Lowest level of a nonomino with free and attractive walls

· · · · A ·
B C D E F G
· H I · · ·

In the union of these 9 unit squares, a particle has the energy ∫|∇ψ|² + ∮αψ², so that ∂ψ/∂n + αψ = 0 on the boundary. Here α = −1.5 along the right of I, the left of A and the top of G; and α = 0 (free, or Neumann) on every other wall. Bound the lowest eigenvalue λ, in the continuum. Also bound s = ∫ψ² over the walls with α = −1.5, for the normalized ground state.

Bounds are rounded outwards (lower ones down, upper ones up). Gaps and the bounds on s come from the printed numbers.

A constant ψ gives λ ≤ (−1.5×3)/9 = −1/2. Along a straight run of squares, the energy per unit probability is at least the lowest level of an interval with the same length and end coefficients.

direction | runs | length | α at the ends | level ≥
along x | A | 1 | −1.5, 0 | −2.631
along x | BCDEFG | 6 | 0, 0 | 0
along x | HI | 2 | −1.5, 0 | −2.272
along y | AF, CH, DI | 2 | 0, 0 | 0
along y | B, E | 1 | 0, 0 | 0
along y | G | 1 | −1.5, 0 | −2.631

No square's two runs are cheaper than A's, so slicing gives λ ≥ −2.631.

From above, try a piecewise bilinear ψ with these corner values:

 ·  ·  ·  · 20  6  ·
 0  0  1  2  7 10 20
 0  0  1  3  4  7  7
 ·  0  1  4  ·  ·  ·

Summed over A to I, ∫|∇ψ|² = (592 + 0 + 6 + 16 + 76 + 108 + 634 + 6 + 40)/6 = 739/3 and ∫ψ² = (4384 + 0 + 12 + 118 + 610 + 1818 + 4648 + 12 + 202)/36 = 2951/9. The integral of ψ² is 442 where α = −1.5. So λ ≤ −3750/2951 ≤ −1.270.

Hersch's method gives each shared edge its own number p, and adds p∫ψ² over that edge to the energy on one side and −p∫ψ² on the other, which changes nothing in total. Each square then separates into intervals with these Robin coefficients at their ends (α at walls), and λ is at least the lowest square's level. The table gives each interval's two coefficients and its ground state, with rounded constants and coordinates measured within the square, and adds up the exact levels, each rounded down.

square | x ends: ground state | y ends: ground state | level ≥
A | (−1.5, 0): cosh(1.62(1−x)) | (0.9, 0): cos(0.827(1−y)) | −2.631 + 0.684 = −1.947
B | (0, −1.2): cosh(1.37x) | (0, 0): 1 | −1.869
C | (1.2, −1.3): cosh(1.31x + 1.6) | (−0.2, 0): cosh(0.463(1−y)) | −1.712 − 0.215 = −1.927
D | (1.3, −1.2): sinh(1.19x + 1.6) | (−0.4, 0): cosh(0.678(1−y)) | −1.417 − 0.460 = −1.877
E | (1.2, −1.3): cosh(1.31x + 1.6) | (0, 0): 1 | −1.712
F | (1.3, −0.9): sinh(0.826x + 0.75) | (0, −0.9): cosh(1.12y) | −0.683 − 1.247 = −1.930
G | (0.9, 0): cos(0.827(1−x)) | (0, −1.5): cosh(1.62y) | 0.684 − 2.631 = −1.947
H | (0, −1.3): cosh(1.45x) | (0, 0.2): cos(0.433y) | −2.106 + 0.187 = −1.919
I | (1.3, −1.5): cosh(1.51x + 1.3) | (0, 0.4): cos(0.593y) | −2.284 + 0.351 = −1.933

Hence λ ≥ −1.947, set by A and G. Subdividing tightens this. Each row below uses the optimal p on its grid for the lower bound, and Rayleigh–Ritz with piecewise biquadratic functions for the upper one. Graded parts grow as 1:3:5:… from both ends.

parts per side | numbers p | functions | lower | upper | gap/(−upper) | time
1 | 9 | 55 | −1.941 | −1.698 | 14% | 7 ms
2 equal | 54 | 181 | −1.827 | −1.737 | 5.2% | 20 ms
4 graded | 252 | 649 | −1.777 | −1.751 | 1.5% | 30 ms
8 graded | 1080 | 2449 | −1.7610 | −1.7542 | 0.39% | 0.1 s
16 graded | 4464 | 9505 | −1.7565 | −1.7546 | 0.11% | 0.5 s

If α = −1.5 is changed to β, the old ground state shows that the new level is at most −1.7546 + (β + 1.5)s.

β | lower | upper | hence
−2.25 | −3.9902 | −3.9845 | s ≤ 2.99
−1.65 | −2.1112 | −2.1075 | s ≤ 2.38
−1.35 | −1.4449 | −1.4423 | s ≥ 2.06
−0.75 | −0.53559 | −0.53479 | s ≥ 1.62

The best biquadratic trial state has s = 2.21, with 52.9% along the top of G, 46.6% along the left of A and 0.5% along the right of I.